Temple's bound with a proved gap for a 16-site piece of the square lattice in the Hubbard model

The sites, with one orbital each, lie on a square grid:

 1   2   3   4   5
 6   7   8   9  10
11  12  13  14  15
    16

The 23 nearest-neighbour bonds are 1–2–3–4–5, 6–7–8–9–10, 11–12–13–14–15, 1–6, 2–7, 3–8, 4–9, 5–10, 6–11, 7–12, 8–13, 9–14, 10–15 and 12–16. The Hamiltonian is H = −t Σ hᵢⱼ + U Σ nᵢ↑nᵢ↓, where hᵢⱼ = Σσ (c†ᵢσ cⱼσ + h.c.) hops along a bond. Here t = 1 and U = 2, so energies are in units of t.

With four electrons and total spin 1, this finite lattice model has 7,140 multiplets, with energies E₀ ≤ E₁ ≤ …. We bound E₀ from both sides, using only products of the Hamiltonian with vectors.

Bounds are rounded outwards: lower ones (including Temple's ρ) down, and upper ones (the mean energies) up. Differences and percentages come from the printed numbers.

Temple's inequality says that a state with mean energy m and variance σ² gives E₀ ≥ m − σ²/(ρ − m), provided that m < ρ ≤ E₁. It follows from ⟨(H − E₀)(H − ρ)⟩ ≥ 0. A Ritz value for E₁ is an upper bound, so it can't serve as ρ. But the repulsion is positive, so no level Eⱼ falls as U grows, and at U = 0 all are known. The one-electron levels are ±3.1687, ±2.4443, ±1.8123, ±1.4142, ±1.1224, ±0.5577, ±0.3599 and 0 (twice). Listing their occupations from the lowest up, the free triplets begin:

level | occupations | energy
E₀ | 211 | −10.5940
E₁ | 2101 | −10.1959
E₂ | 21001 | −9.9041
E₃ | 121 | −9.8696
E₄ | 2011 | −9.5639
E₅ | 1201 | −9.4715

The free E₁ gives ρ = −10.196, but at U = 2 the best trial state has m = −10.263235, which leaves little room. So start from E₂ ≥ −9.905 and raise U in steps, with the start and the steps planned from the numerical low spectrum up to the final U. Eⱼ ≥ x means that at most j levels lie below x, so finding i of them in a window under x leaves at most j − i below the window, there and at all larger U. Residuals verify each value to 10⁻⁴ (0.01 s in all, without the planning).

U | known | eigenvalues found below that | conclusion
1.65 | E₂ ≥ −9.905 | −9.9137 | E₁ ≥ −9.914

So ρ = −9.914 is valid at U = 2. The trial states are Lanczos vectors grown from the free ground triplet, which has Σ⟨nᵢ↑nᵢ↓⟩ = 2×0.003 + 0.016 + 2×0.019 + 0.012 + 2×0.002 + 0.007 + 0.031 + 2×0.026 + 0.029 + 0.006 + 0.013 + 0.001 = 0.215, and so m ≈ −10.5940 + 2×0.215. The tridiagonal matrix begins with −10.16, −2.05, −2.79, −3.10, −2.66 on its diagonal and 0.82, 2.78, 3.21, 3.25 beside it. Lehmann's bound is Temple's for the vector of the same Krylov space that makes it highest. Widths are shares of the 0.0992 that m gains in all.

Lanczos steps | m ≥ E₀ | σ² | ρ − m | Temple | width | Lehmann | width
0 | −10.164 | 0.675 | 0.250 | −12.87 | 2728% | −12.87 | 2728%
1 | −10.246 | 0.0767 | 0.332 | −10.48 | 236% | −10.46 | 216%
2 | −10.258 | 0.0185 | 0.344 | −10.312 | 54% | −10.301 | 43%
3 | −10.2615 | 0.00623 | 0.3475 | −10.280 | 19% | −10.274 | 13%
4 | −10.26265 | 0.00198 | 0.34865 | −10.2684 | 5.8% | −10.2665 | 3.9%
6 | −10.26314848 | 0.0003043 | 0.34914848 | −10.26403 | 0.89% | −10.26367 | 0.53%
8 | −10.263211 | 0.000065 | 0.349211 | −10.26340 | 0.19% | −10.263301 | 0.091%
10 | −10.263228 | 0.000031 | 0.349228 | −10.263317 | 0.090% | −10.263258 | 0.030%
12 | −10.263235 | 0.000012 | 0.349235 | −10.263270 | 0.035% | −10.263246 | 0.011%

Taking E₀ ≈ −10.263235, after one step the upper bound is off by 0.017 and Temple's by 0.22. The inequality allows the admixed states to sit at ρ, 0.349 above E₀, while their typical excitation energy σ²/(m − E₀) is 0.0767/0.017 ≈ 4.5. The numerical E₁ ≈ −9.869 in place of ρ would narrow Temple's last bracket by a factor of 1.13. Temple's last bound is −10.263270, and Lehmann's best gives −10.263246 ≤ E₀ ≤ −10.263235. This triplet is nondegenerate, with the next at least 0.349235 higher.